Boundary terms in a cluster bound for the t–J model on the dimerized chain at n = 2/3

Spin-½ electrons move on an infinite one-dimensional lattice with sites A and B in each cell, and the operators c are projected so that no site is doubly occupied. Each cell's bonds, with the far end's cell offset in brackets, are of two types:
  α (strong): A–B, with t = 1, J = 0.4
  β (weak): B–A(1), with t = 0.5, J = 0.1
Each site has two bonds.

  H = Σ_bonds [−t T_ij + J(S_i·S_j − (1/4) n_i n_j)],

with T_ij = Σ_σ (c†_iσ c_jσ + h.c.), n_i = n_i↑ + n_i↓ and S_i the spin at i. There are n = 2/3 electrons per site, or 4/3 per cell, and e is the ground-state energy per site.

Take the cluster A0 B0 A1 B1 A2, with sites numbered 1 to 5 in that order. Sites are named by position, so B1 is site B of cell 1. Which equalities between the means of equivalent operators raise its lower bound on e most, starting from equal weights?

Bounds are rounded outwards (lower ones down, upper ones up). Gaps and percentages come from the printed numbers.

Averaging a ground state over the lattice's symmetries keeps its energy and gives equivalent terms equal means. All sites are equivalent. So if a cluster operator h has the same total coefficient, for each type of term, as one cell of H − μ Σ n_i, then 2e − (4/3)μ = ⟨h⟩, which is at least the lowest level λ of h over all sectors of particle number and Sᶻ. Each bound has its own best μ, and a cluster's means refer to a mixture of the lowest states of h with the right density. The cluster has the bonds α 12 34, β 23 45. Equal weights give
  h = −0.5(T_12 + T_34) − 0.25(T_23 + T_45) + 0.2(S_1·S_2 + S_3·S_4) − 0.05(n_1 n_2 + n_3 n_4) + 0.05(S_2·S_3 + S_4·S_5) − 0.0125(n_2 n_3 + n_4 n_5) − μ[0.4(n_1 + n_2 + n_3 + n_4 + n_5)],
and e ≥ −0.5309 at μ ≈ 0.67. The largest sector has 30 states. Some of the means that should agree are (uncertified)
  S_1·S_2 −0.188, S_3·S_4 −0.149;
  n_1 n_2 0.273, n_3 n_4 0.248;
  T_23 0.371, T_45 0.502;
  S_2·S_3 −0.090, S_4·S_5 −0.283;
  n_2 n_3 0.358, n_4 n_5 0.434;
  n_1 0.652, n_2 0.613, n_3 0.638, n_4 0.595, n_5 0.835.

Upper bounds come from trial states. Uncorrelated sites, filled at random, have energy −1/36. A Fermi sea with one fixed spin direction on each site (a net spin of 0.33 per site) gives e ≤ −0.4250. Matrix-product states of bond dimension 16, 40 and 100 give e ≤ −0.4909, −0.4916 and −0.4918. A gap is the distance from a lower bound to −0.4918, relative to the energy −1/36 + 0.4918 ≈ 0.4640 gained over the uncorrelated sites.

If operators F and G are equivalent in the lattice, a multiple of F − G may be added to h, and the best one forces ⟨F⟩ = ⟨G⟩. We write S_ij = ½ c†_i σ c_j + h.c. (σ being the Pauli matrices). For the five types of operator whose means disagree most, among simple ones on up to three orbitals, imposing just the most violated relation gives
  S_2·S_34 − S_5·S_34, with mean 0.374: e ≥ −0.5274;
  n_4 T_35 − n_3 T_24, with mean 0.338: e ≥ −0.5278;
  T_35 − T_24, with mean 0.273: e ≥ −0.5289;
  n_5 − n_4, with mean 0.240: e ≥ −0.5230;
  n_5 T_34 − n_2 T_34, with mean 0.236: e ≥ −0.5157.
Each step below makes such trials and keeps the best, reoptimizing all coefficients. An arrow is a translation, and ~ another symmetry.
step | F | G | their sites | ⟨F⟩, ⟨G⟩ before | both after | lower bound | its rise as a share of the starting gap
1 | n_5 T_34 | n_2 T_34 | A2 A1 B1 ~ B0 A1 B1 | 0.712, 0.476 | 0.536 | −0.5157 | 39%
2 | S_4·S_23 | S_3·S_45 | B1 B0 A1 ~ A1 B1 A2 | −0.147, −0.282 | −0.177 | −0.5138 | 4.9%
3 | S_3·S_45 | S_1·S_23 | A1 B1 A2 → A0 B0 A1 | −0.177, −0.276 | −0.223 | −0.5130 | 2.0%
4 | n_5 | n_4 | A2 ~ B1 | 0.696, 0.640 | 0.671 | −0.5124 | 1.5%
5 | n_1 T_23 | n_3 T_45 | A0 B0 A1 → A1 B1 A2 | 0.463, 0.417 | 0.440 | −0.5120 | 1.0%
6 | T_45 | T_23 | B1 A2 → B0 A1 | 0.522, 0.496 | 0.500 | −0.5115 | 1.3%
7 | n_4 n_5 | n_2 n_3 | B1 A2 → B0 A1 | 0.398, 0.374 | 0.381 | −0.5109 | 1.5%
8 | S_2·S_34 | S_5·S_34 | B0 A1 B1 ~ A2 A1 B1 | −0.220, −0.240 | −0.228 | −0.5108 | 0.3%
9 | n_1 S_2·S_3 | n_3 S_4·S_5 | A0 B0 A1 → A1 B1 A2 | −0.049, −0.058 | −0.053 | −0.5107 | 0.3%

Steps 1, 2, 3, 5, 8 and 9 bring in operators that h did not contain. Rounded to three decimals, the final certificate, at μ = 0.574, adds to h
  0.093(n_5 T_34 − n_2 T_34) + 0.014(S_4·S_23 − S_3·S_45) + 0.006(S_3·S_45 − S_1·S_23) + 0.061(n_5 − n_4) + 0.083(n_1 T_23 − n_3 T_45) + 0.183(T_45 − T_23) + 0.092(n_4 n_5 − n_2 n_3) + 0.022(S_2·S_34 − S_5·S_34) + 0.037(n_1 S_2·S_3 − n_3 S_4·S_5).
With 0, 1, 2, … electrons the lowest levels are about 0.00, −1.00, −1.68, −1.787, −1.786, −1.58. The proved minimum gives e ≥ [−1.7868 + 0.574 × 4/3]/2 ≥ −0.5108. A separate certificate, not shown, has less rounded coefficients, and its own minimum over all particle numbers gives −0.5107.

Optimizing the weights of H's terms imposes 10 relations and gives −0.5107. Whole families add to that:
family | more relations | lower bound | share of that gap closed
+ S_k·S_ij | 12 | −0.5105 | 1.1%
+ n_k T_ij | 12 | −0.5105 | 1.1%
+ T_ij | 2 | −0.5105 | 1.1%
+ n_k S_i·S_j | 12 | −0.5106 | 0.5%
+ S_i·S_j | 2 | −0.5106 | 0.5%
+ the families on up to two orbitals together | 6 | −0.5105 | 1.1%
+ the families on up to three orbitals together | 46 | −0.5105 | 1.1%
The single families' largest mismatches at the optimized weights are S_4·S_25 −0.079 against S_3·S_25 −0.083; n_4 T_35 0.213 against n_2 T_13 0.204; T_35 0.268 against T_13 0.259; n_1 S_2·S_3 −0.053 against n_3 S_4·S_5 −0.054; S_3·S_5 −0.090 against S_2·S_4 −0.092.
The families n_i n_j and n_k n_i n_j, with six relations in all, gain next to nothing alone and have no row. The last row took 0.1 s from a warm start, and the nine chosen relations reach 99.0% of its gain over their starting point.

The gap 0.0187 of the best bound splits among the terms of H by the difference of their uncertified means:
term | coefficient per site | mean in the bound | in the best trial state | part of the gap
T_ij on α bonds | −0.5 | 0.62415 | 0.62064 | 0.00176
S_i·S_j on α bonds | 0.2 | −0.20809 | −0.20542 | 0.00053
n_i n_j on α bonds | −0.05 | 0.34894 | 0.35003 | −0.00005
T_ij on β bonds | −0.25 | 0.50437 | 0.44431 | 0.01502
S_i·S_j on β bonds | 0.05 | −0.16852 | −0.13784 | 0.00153
n_i n_j on β bonds | −0.0125 | 0.38220 | 0.39598 | −0.00017
These approximate parts add up to 0.01862.

Result: −0.5105 ≤ e ≤ −0.4918, a gap of 4.0%. The lower bound comes from adding the family S_k·S_ij, by a separate certificate that is not shown. The best mean-field energy found, −0.4250, is too high by 0.0668 to 0.0855.